Bottom of the lowest band, from local energies, in a body-centred orthorhombic lattice with space group Ibca

A particle in the infinite continuum has H = −∇² + V, where

V = 5 C₁ − 5 C₂
C₁ = cos x sin y sin 2z
C₂ = sin 2x cos y sin z

The coordinates are the phases bᵢ·r of the conventional cell's reciprocal basis, so ∇² = ∂x² + 1.5∂y² + 0.5∂z², with energies in units of ħ²b₁²/2m. Reciprocal vectors G = (h, j, l) have integer entries with h + j + l even, and |G|² = h² + 1.5j² + 0.5l². Bound the least energy E₀, which is measured from V's mean.

Bounds and percentage ranges are rounded outwards (lower limits down, upper ones up). Percentages come from the printed numbers.

Term by term V ≥ −(5×1 + 5×1) = −10, and subdividing the cell proves V ≥ v = −5.45. To improve on E₀ ≥ −5.45, write H = (∇ + ∇S)†·(∇ + ∇S) + ε, with S real and periodic. Here ε = V + ∇²S − |∇S|² is the local energy of exp(−S). The first term is nonnegative and annihilates exp(−S), so min ε ≤ E₀ ≤ max ε (Barta).

Build S from C₁ and C₂. Each symmetrized wave C below has −∇²C = tC, so its coefficient in ∇Cᵢ·∇Cⱼ is that in CᵢCⱼ times (tᵢ + tⱼ − t)/2.

wave | t | size at most
C₁ | 4.5 | 1
C₂ | 6 | 1
C₃ = cos 2z | 2 | 1
C₄ = cos 2x | 4 | 1
C₅ = cos 2y | 6 | 1
C₆ = sin x sin 2y cos z | 7.5 | 1
C₇ = cos 2y cos 2z | 8 | 1
C₈ = cos 4z | 8 | 1
C₉ = cos 2x cos 2y | 10 | 1
C₁₀ = sin x sin 2y cos 3z | 11.5 | 1
C₁₁ = cos 2x cos 4z | 12 | 1
C₁₂ = cos 2y cos 4z | 14 | 1
C₁₃ = sin 3x sin 2y cos z | 15.5 | 1
C₁₄ = cos 4x | 16 | 1
C₁₅ = cos 4x cos 2z | 18 | 1
C₁₆ = cos 2x cos 2y cos 4z | 18 | 1
C₁₇ = sin 3x sin 2y cos 3z | 19.5 | 1
C₁₈ = cos 4x cos 2y | 22 | 1
C₁₉ = cos 4x cos 2y cos 2z | 24 | 1

C₁² = 1/8 + (1/8) C₄ − (1/8) C₅ − (1/8) C₈ − (1/8) C₉ − (1/8) C₁₁ + (1/8) C₁₂ + (1/8) C₁₆, so |∇C₁|² = 9/16 + (5/16) C₄ − (3/16) C₅ − (1/16) C₈ + (1/16) C₉ + (3/16) C₁₁ − (5/16) C₁₂ − (9/16) C₁₆
C₁C₂ = (1/8) C₆ − (1/8) C₁₀ + (1/8) C₁₃ − (1/8) C₁₇, so ∇C₁·∇C₂ = (3/16) C₆ + (1/16) C₁₀ − (5/16) C₁₃ + (9/16) C₁₇
C₂² = 1/8 − (1/8) C₃ + (1/8) C₅ − (1/8) C₇ − (1/8) C₁₄ + (1/8) C₁₅ − (1/8) C₁₈ + (1/8) C₁₉, so |∇C₂|² = 3/4 − (5/8) C₃ + (3/8) C₅ − (1/4) C₇ + (1/4) C₁₄ − (3/8) C₁₅ + (5/8) C₁₈ − (3/4) C₁₉

For S = s₁C₁ + s₂C₂, ε has mean −0.5625 s₁² − 0.75 s₂², and its terms include C₁ times 5 − 4.5 s₁ and C₂ times −5 − 6 s₂.

The coefficients 10/9 and −5/6 would make ∇²S cancel V. Tuned for a term-by-term estimate, S = 0.79 C₁ − 0.56 C₂ gives
ε = −0.58625625 + 1.445 C₁ − 1.64 C₂ + 0.196 C₃ − 0.19503125 C₄ − 0.00058125 C₅ + 0.1659 C₆ + 0.0784 C₇ + 0.03900625 C₈ − 0.03900625 C₉ + 0.0553 C₁₀ − 0.11701875 C₁₁ + 0.19503125 C₁₂ − 0.2765 C₁₃ − 0.0784 C₁₄ + 0.1176 C₁₅ + 0.35105625 C₁₆ + 0.4977 C₁₇ − 0.196 C₁₈ + 0.2352 C₁₉.
The waves add up to at most 5.919 in size, so E₀ ≥ −6.51, which is no better than v.

Tuned for the true minimum, S = 0.74 C₁ − 0.57 C₂ gives
ε = −0.5517 + 1.67 C₁ − 1.58 C₂ + 0.2030625 C₃ − 0.171125 C₄ − 0.0191625 C₅ + 0.158175 C₆ + 0.081225 C₇ + 0.034225 C₈ − 0.034225 C₉ + 0.052725 C₁₀ − 0.102675 C₁₁ + 0.171125 C₁₂ − 0.263625 C₁₃ − 0.081225 C₁₄ + 0.1218375 C₁₅ + 0.308025 C₁₆ + 0.474525 C₁₇ − 0.2030625 C₁₈ + 0.243675 C₁₉.
Subdivision proves −2.09 ≤ ε ≤ 1.8 everywhere.

Since min ε is concave in S, it can be maximized numerically, and then proved by subdivision. The listed waves join S in order of their terms' sizes in the last ε above. The shortfall is measured from the upper end of −1.171 ≤ E₀ ≤ −1.170, which Ritz's method and a Schur complement give in 524 fully symmetric functions (the ground state is positive, so it has that symmetry).

waves in S | rounded coefficients of C₁, C₂ | E₀ ≥ | relative shortfall | time
C₁ and C₂ | 0.74, −0.57 | −2.09 | 79% | 0.4 s
+ C₁₆, C₁₇ | 0.74, −0.57 | −2.00 | 71% | 0.5 s
+ C₃, C₁₃, C₁₉ | 0.87, −0.65 | −1.77 | 51% | 0.6 s
+ C₄, C₆, C₁₂, C₁₅, C₁₈ | 0.92, −0.70 | −1.52 | 30% | 0.6 s
+ C₅, C₇, C₈, C₉, C₁₀, C₁₁, C₁₄ | 0.94, −0.71 | −1.42 | 21% | 0.7 s
+ 19 more from the previous row's ε | 1.0, −0.77 | −1.28 | 9.4% | 1.5 s

Second-order perturbation theory gives −5²×(1/8)/4.5 − 5²×(1/8)/6 ≈ −1.2153, which is provably too low, by 3.7% to 3.9% of |E₀|.

Scale V by λ, and compare the first row's bound and relative shortfall with those of the Schur complement on the 7 functions of least t, which lowers λV among the rest to a floor proved afresh for each λ. Barta's bounds use the unrounded coefficients.

λ | E₀ at most | floor of λV | rounded coefficients in S | Barta | Schur
0.25 | −0.075897 | −1.37 | 0.26, −0.19 | −0.2015 (165%) | −0.075987 (0.12%)
1 | −1.170 | −5.45 | 0.74, −0.57 | −2.09 (79%) | −1.28 (9.4%)
4 | −11.3 | −21.8 | 1.6, −1.4 | −13.7 (21%) | −18.2 (61%)
16 | −64.3 | −87.2 | 3.4, −3.0 | −69.4 (7.9%) | −98.2 (53%)

Barta's bound is the higher only at λ = 4 and 16.